Casimir inequalities for the spin-2 Heisenberg J₁–J₂ chain

Each site n ∈ ℤ has a spin Sₙ of length 2 (ħ = 1), and

H = Σₙ [Sₙ·Sₙ₊₁ + 2 Sₙ·Sₙ₊₂].

Bound the ground-state energy per site, e, in exact rationals by adding angular momenta.

Bounds and percentage ranges are rounded outwards (lower ends down, upper ends up), but a fraction's decimal after ≈ is rounded to the nearest. The gap and percentages come from the printed bounds.

Averaged over n, let x = ⟨Sₙ·Sₙ₊₁⟩ and y = ⟨Sₙ·Sₙ₊₂⟩, so that e = x + 2y. A block here is two groups of spins, with one coupling inside each and one between them. The pairs in a group of total length A add up to [A(A + 1) − Σs(s + 1)]/2, and groups of lengths A ≥ B have a scalar product in [−B(A + 1), AB]. A block's lowest level is a linear inequality on the means, and a linear program combines these.

Single bonds give x ≥ −6 and y ≥ −6, so e ≥ −6 − 12 = −18.

Blocks of three spins:
- With S₁ + S₃ of length 0, 1, 2, 3 or 4, 2 S₂·(S₁ + S₃) + 3 S₁·S₃ is at least −18, −21, −21, −16 or −8, so 4x + 3y ≥ −21 (the last optimum had −42).
- S₃·(S₁ + S₅) ≥ −2×(4 + 1), so y ≥ −5 (was −6).
Then e = (1/4)(4x + 3y) + (5/4)y ≥ −21/4 − 25/4 = −23/2 = −11.5. An optimal point is x = −3/2, y = −5.

Blocks of four spins:
- With S₂ + S₃ of length 0, 1, 2, 3 or 4, 3 (S₁ + S₄)·(S₂ + S₃) + 5 S₂·S₃ is at least −30, −40, −45, −45 or −40, so 11x + 6y ≥ −45 (was −93/2).
Then e = (1/11)(11x + 6y) + (16/11)y ≥ −45/11 − 80/11 = −125/11 ≈ −11.3636. An optimal point is x = −15/11, y = −5. Such blocks of five or six gain nothing in x and y alone.

Bring in the uncoupled p = ⟨Sₙ·Sₙ₊₃⟩ and q = ⟨Sₙ·Sₙ₊₄⟩, which must cancel in the end:
- With S₁ + S₂ + S₄ + S₅ of length 0, 1, 2, 3, 4, 5, 6, 7 or 8, 5 S₃·(S₁ + S₂ + S₄ + S₅) + 2 (S₁·S₂ + S₁·S₄ + S₁·S₅ + S₂·S₄ + S₂·S₅ + S₄·S₅) is at least −24, −37, −48, −52, −54, −54, −52, −48 or −42, so 7x + 6y + 2p + q ≥ −27.
- With S₁ + S₂ of length 0, 1, 2, 3 or 4, −3 S₅·(S₁ + S₂) + 2 S₁·S₂ is at least −12, −16, −18, −18 or −16, so 2x − 3p − 3q ≥ −18.
- With S₁ + S₅ of length 0, 1, 2, 3 or 4, 2 S₃·(S₁ + S₅) + S₁·S₅ is at least −6, −11, −15, −16 or −16, so 4y + q ≥ −16.
Then e = (3/25)(7x + 6y + 2p + q) + (2/25)(2x − 3p − 3q) + (4/5)y + (3/25)(4y + q) ≥ −81/25 − 36/25 − 4 − 48/25 = −53/5 = −10.6. An optimal point is x = −3/5, y = −5, p = 8/5, q = 4.

All two-group blocks of up to six among seven consecutive spins, with 6 unknowns, stay at −53/5. The uncoupled p and q were picked with hindsight, by trying subsets of the means in this program's certificate.

From above, take products of blocks in which two groups at full length are coupled to their least total spin. The projection theorem gives the moments, and a bond between blocks has their product. Periods of 1, 2, 3, 4 and 6 sites were searched.
- Single spins, repeated every four sites: point S₁, S₄ up and S₂, S₃ down. Then x = (−2×4 + 2×4)/4 = 0 and y = −4, so e ≤ −8.
- Pairs: nothing lower was found.
- Up to four spins: nothing lower was found.

Numerically, locally translation-invariant density matrices on 5 spins certify e ≥ −10.210 (0.9 s), and a matrix-product state of bond dimension 32 certifies e ≤ −9.620 (2 s). The gap between the rational bounds −53/5 and −8 is 2.60, about 27% of |e| ≈ 9.620. By the numerical bounds, the rational lower bound's own error is 15 to 38% of that gap.

The matrix-product state has x = −0.288, y = −4.666, p = 0.592 and q = 3.274 (uncertified). Its excess over −53/5, which includes its own error, is the sum of each inequality's slack times its multiplier:

inequality | slack | multiplier | product
7x + 6y + 2p + q ≥ −27 | 1.446 | 3/25 | 0.174
2x − 3p − 3q ≥ −18 | 5.826 | 2/25 | 0.466
y ≥ −5 | 0.334 | 4/5 | 0.267
4y + q ≥ −16 | 0.610 | 3/25 | 0.073

These products, from the rounded means, add up to 0.980.

With coupling J on the y bonds, e = x + Jy. Keep to coupled pairs. Other blocks then matter too:
- S₂·(S₁ + S₃) ≥ −2×(4 + 1), so x ≥ −5.
- With S₁ + S₃ of length 0, 1, 2, 3 or 4, 2 S₂·(S₁ + S₃) + S₁·S₃ is at least −6, −11, −15, −16 or −16, so 4x + y ≥ −16.
- With S₂ + S₃ of length 0, 1, 2, 3 or 4, 2 (S₁ + S₄)·(S₂ + S₃) + 5 S₂·S₃ is at least −30, −35, −35, −30 or −20, so 9x + 4y ≥ −35.

J | optimal x, y | e ≥
0 to 1/4 | −5, 4 | −5 + 4J
1/4 to 4/9 | −29/7, 4/7 | −29/7 + (4/7)J
4/9 to 6/11 | −3, −2 | −3 − 2J
6/11 to 4 | −15/11, −5 | −15/11 − 5J